A two-electron Si quantum dot in a magnetic field

Two electrons move in a continuous plane with ħω₀ = 3 meV of parabolic confinement and a perpendicular field of 20 T. Si is modelled by one band with m* = 0.19, dielectric constant 11.7 and |g*| = 2, taking 1 hartree = 27211.4 meV and μ_B = 0.057884 meV/T as exact. Is the ground state a singlet or a triplet?

Bounds on ε, on energies and on the fields at which levels change order are rounded outwards (lower ones down, upper ones up). Percentages come from the printed bounds.

In meV, ½ħω_c = 0.057884 × 20/0.19 = 6.093053, ħω = √(3² + 6.093053²) = 6.791561, and the effective hartree is 27211.4 × 0.19/11.7² = 37.76876. So the relative motion is p² + r²/4 + λ/r with λ = √(37.76876/6.791561) = 2.358205. If λ/r raises its lowest level of angular momentum m by ε, the energy is 6.791561(2 + m + ε) − 6.093053m, less 2 × 0.057884 × 20 = 2.31536 for the triplets of odd m. Only m ≥ 0 can win.

In the free state, Bazley gives ε ≥ min(λ/⟨r⟩, 2), and first order ε ≤ λ⟨r⟩/(2m + 1). The tangent 1/r ≥ 3/2a − r²/2a³ leaves an oscillator.
m | ⟨r⟩ | Bazley | a | tangent | first order
0 | √(π/2) | 1.881 | 1.9 | 1.8617 + 1(√0.3124 − 1), so 1.420 | 2.956
1 | (3/2)√(π/2) | 1.254 | 2.3 | 1.5380 + 2(√0.6124 − 1), so 1.103 | 1.478
2 | (15/8)√(π/2) | 1.003 | 2.6 | 1.3605 + 3(√0.7317 − 1), so 0.926 | 1.109
3 | (35/16)√(π/2) | 0.860 | 3 | 1.1791 + 4(√0.8253 − 1), so 0.812 | 0.924
4 | (315/128)√(π/2) | 0.764 | 3.3 | 1.0719 + 5(√0.8688 − 1), so 0.732 | 0.809
5 | (693/256)√(π/2) | 0.695 | 3.6 | 0.9826 + 6(√0.8989 − 1), so 0.671 | 0.728

Now let f be that state times n powers of r. Rayleigh–Ritz gives upper bounds, and the inner projection λ/r ≥ λ|g⟩⟨g|r|g⟩⁻¹⟨g|, on the functions g = (free Hamiltonian − energy)f, gives lower ones.
m | at λ = 0 | simple bounds | n = 8
0 | 13.583 | [26.358, 33.659] | [26.79171, 26.79172]
1 | 11.966 | [20.482, 22.005] | [20.97721, 20.97722]
2 | 14.980 | [21.792, 22.512] | [22.12455, 22.12456]
3 | 13.363 | [19.204, 19.639] | [19.43917, 19.43918]
4 | 16.377 | [21.565, 21.872] | [21.74657, 21.74658]
5 | 14.760 | [19.480, 19.705] | [19.62032, 19.62033]
The tangent at a = 3.8 puts m = 6 above 19.691 even with the Zeeman term, and rises by about 0.40 for each further m. So the ground state is the m = 3 triplet, with the m = 4 singlet 2.30739 to 2.30741 meV higher. Of the listed m, the simple bounds would leave m = 3 and 5 open.

The first five m have these energies at other fields, where a higher m may lie lower.
B (T) | ħω | λ | m = 0 | m = 1 | m = 2 | m = 3 | m = 4
0 | √(9 + 0²) = 3.000 | 3.548 | [13.844, 13.845] | [14.728, 14.729] | [16.636, 16.637] | [18.977, 18.978] | [21.531, 21.532]
5 | √(9 + 1.5233²) = 3.3646 | 3.350 | [15.173, 15.174] | [14.100, 14.101] | [15.341, 15.342] | [15.897, 15.898] | [17.840, 17.841]
10 | √(9 + 3.047²) = 4.276 | 2.972 | [18.396, 18.397] | [15.605, 15.606] | [16.608, 16.609] | [15.864, 15.865] | [17.704, 17.705]
30 | √(9 + 9.1396²) = 9.6194 | 1.981 | [35.674, 35.675] | [27.135, 27.136] | [28.768, 28.769] | [24.471, 24.472] | [27.569, 27.570]
40 | √(9 + 12.19²) = 12.55 | 1.735 | [44.490, 44.491] | [33.401, 33.402] | [35.667, 35.668] | [29.887, 29.888] | [33.895, 33.896]
60 | √(9 + 18.28²) = 18.52 | 1.428 | [61.675, 61.676] | [45.820, 45.821] | [49.570, 49.571] | [40.992, 40.993] | [46.968, 46.969]

These selected pairs of levels provably change order:
m | n | between (T) | width/upper end | time
0 and 1 | 2 | 1.38 and 6.56 | 79% | 0.46 s
0 and 1 | 3 | 2.161 and 2.177 | 0.73% | 0.26 s
0 and 1 | 4 | 2.16819 and 2.16824 | 0.0023% | 0.21 s
0 and 1 | 6 | 2.16820 and 2.16821 | 0.00046% | 0.19 s
1 and 3 | 8 | 11.09776 and 11.09777 | 9.0×10⁻⁵% | 0.30 s